Bose–Hubbard model on the fishbone chain at filling 1

Each site of the infinite fishbone chain (a backbone of A sites, each with two B sites hanging from it) holds any number of bosons, n = b†b. An A site (1/3 of all) has 2 backbone bonds and 2 side bonds, and a B site has 1 side bond.
H = −Σ_backbone K_ij − ½ Σ_side K_ij + Σ u_i, with K_ij = b_i†b_j + h.c. and u = 4n(n − 1).
Bound e, the lowest energy per site at mean density ⟨n⟩ = 1.

Bounds and percentage ranges are rounded outwards (lower ends down, upper ends up). Gaps and other percentages come from the printed numbers.

Anderson's bound writes H as a sum of overlapping cluster Hamiltonians h, each at least its lowest level. A chemical potential handles the density: replacing u by v = u − 4n shifts e by −4. Each h conserves N = Σ n, so small N can be diagonalized (levels at or near the minimum are rounded down, to certified floors). For the tail of large N, h is bounded by a sum of one-site floors, since ±K_ij ≤ n_i + n_j.
A backbone bond has h = −K₁₂ + (1/3)(v₁ + v₂). On |1, 1⟩, |2, 0⟩ (symmetrized) it is [−8/3, −2; −2, 0]. For N = 0…4 the lowest levels are 0, −2.333, −3.7371, −3.722, −2.479. For whole n the floor is (4/3)n² − (11/3)n ≥ 3n − 8 on each end, so h ≥ 3N − 16, which is at least −1 from N = 5 on.
A side bond, from A to B, has h = −½K₁₂ + (1/6)v₁ + v₂. On |0, 2⟩, |1, 1⟩, |2, 0⟩ it is [0, −½√2, 0; −½√2, −14/3, −½√2; 0, −½√2, 0]. For N = 0…3 the lowest levels are 0, −4.073, −4.872, −4.389. For whole n the floor is (2/3)n² − (11/6)n ≥ 2n − 5.5 on A and 4n² − 8.5n ≥ 2n − 6.5 on B, so h ≥ 2N − 12, which is at least −4 from N = 4 on.
So e ≥ 4 + 1/3 × (−3.7371) + 2/3 × (−4.872) ≥ −0.494.

For the star of bonds around an A site, let h be 0.79u − 2.63n at the centre, plus the mean of 0.21u − 0.83n − K over its 2 backbone neighbours, plus the mean of 2u − 6.92n − K over its 2 side neighbours. For N = 0…10 the lowest levels are 0, −3.903, −7.422, −10.038, −10.8, −11.299, −11.3072, −10.976, −10.226, −9.108, −7.603. For whole n the floor is 3.16n² − 7.79n ≥ 1.8n − 6.54 on the centre, 0.42n² − 1.335n ≥ 1.8n − 5.82 on each of 2 tips and 4n² − 7.96n ≥ 1.8n − 5.76 on each of 2 tips, so h ≥ 1.8N − 29.7, which is at least −9.9 from N = 11 on. The stars add up to H with u replaced by u − 3.46n, so e ≥ 3.46 + 1/3 × (−11.3072) ≥ −0.310.

Trial states bound e from above. The best Gutzwiller product of one-site states that was found has probabilities P(0), P(1), … ≈ 0.116, 0.761, 0.120, 0.003, <0.001, … with |⟨b⟩| = 0.76 on A, and 0.016, 0.974, 0.010, <0.001, … with |⟨b⟩| = 0.27 on B. From its unrounded amplitudes, on-site energy 0.401 and hopping −0.518 give e ≤ −0.117. Products of clusters of 2 and 1 sites, holding 1/2 of the backbone bonds, give −0.140. A pair gas starts from n = 1 everywhere, with energy 0. Exciting a bond to (|2, 0⟩ + |0, 2⟩)/√2 costs Δ = 8, with matrix element τ = 2 and 1 on backbone and side bonds. Let ψ be the square root of a distribution that excites disjoint bonds with weight y² each, y = 0.21 and 0.11. As ψ ≥ 0 and no off-diagonal element of H is positive, other hops can be dropped, and a bond that is excited with probability w adds at most w(Δ − 2τ/y). The monomer–dimer recursion gives w ≥ 0.03738 and 0.01093. With 1/3 and 2/3 bonds per site that adds at most −0.211, so e ≤ −0.211. Matrix-product states of bond dimension 2, 4, 8 and 12 give −0.193, −0.253, −0.254 and −0.254.

In the table, a cluster's bonds first have equal weights within a class, each with its share of its ends. Then each u, n and bond gets its own weight. The chemical potential is optimized for every entry. Sectors up to the listed N are certified one by one, on symmetric states, which hold the lowest level by Perron–Frobenius. An asterisk means that the tail's floor is reached, so a higher N could do better. Gaps from the reweighted bounds to −0.254 are relative to T = 0.521, the size of the hopping energy in the matrix-product state.
clusters | sites | N ≤ | states in the largest sector | e ≥ (equal) | e ≥ (reweighted) | gap | seconds
bonds | 2, 2 | 24 | 25 | −0.494 | −0.435* | 35% | 0.2
stars | 5 | 13 | 756 | −0.313 | −0.307 | 10% | 0.4
sections 2 sites long | 6 | 15 | 2508 | −0.370 | −0.370 | 22% | 0.4

Once averaged over the lattice's symmetries, a state has the same ⟨n⟩, ⟨u⟩ and ⟨K⟩ throughout each class, and reweighting exploits that. The optimum of the equally weighted stars has these uncertified averages:
part | averages | its best share of the class's u or K
α: 1 A site of degree 4 | ⟨n⟩ = 1.02, ⟨u⟩ = 0.85 | 0.79
β: 2 A sites of degree 1 | ⟨n⟩ = 1.00, ⟨u⟩ = 0.54 | 0.21
γ: 2 B sites of degree 1 | ⟨n⟩ = 0.99, ⟨u⟩ = 0.09 | 1.00
2 backbone bonds α–β | ⟨K⟩ = 1.24 | 1.00
2 side bonds α–γ | ⟨K⟩ = 0.64 | 1.00
After reweighting, ⟨u⟩ = 0.77 on A sites, ⟨u⟩ = 0.09 on B sites, ⟨K⟩ = 1.27 on backbone bonds and ⟨K⟩ = 0.61 on side bonds. Leaving the weights of n or of u unoptimized gives −0.308 or −0.312. With all weights free, also making equivalent sites agree on every P(n) up to n = 4 adds nothing visible. At the reweighted optimum (−0.307) the 5-site cluster has N = 5 and 6 with weights 0.99 and 0.01. Thus −0.307 ≤ e ≤ −0.254, and the Gutzwiller bound is too high by 26% to 37% of T.

With the hopping scaled by s, using reweighted stars:
s | e ≥ | Gutzwiller e ≤ | its largest |⟨b⟩|
1/4 | −0.017 | 0.000 | 0
1/2 | −0.072 | 0.000 | 0
3/4 | −0.169 | −0.017 | 0.54
5/4 | −0.481 | −0.268 | 0.85
3/2 | −0.687 | −0.458 | 0.91
2 | −1.186 | −0.928 | 1.00
As e is concave in s, the true hopping energy at s = 1 is at least (−0.687 + 0.254)/0.5 = −0.866 and at most (−0.254 + 0.072)/0.5 = −0.364.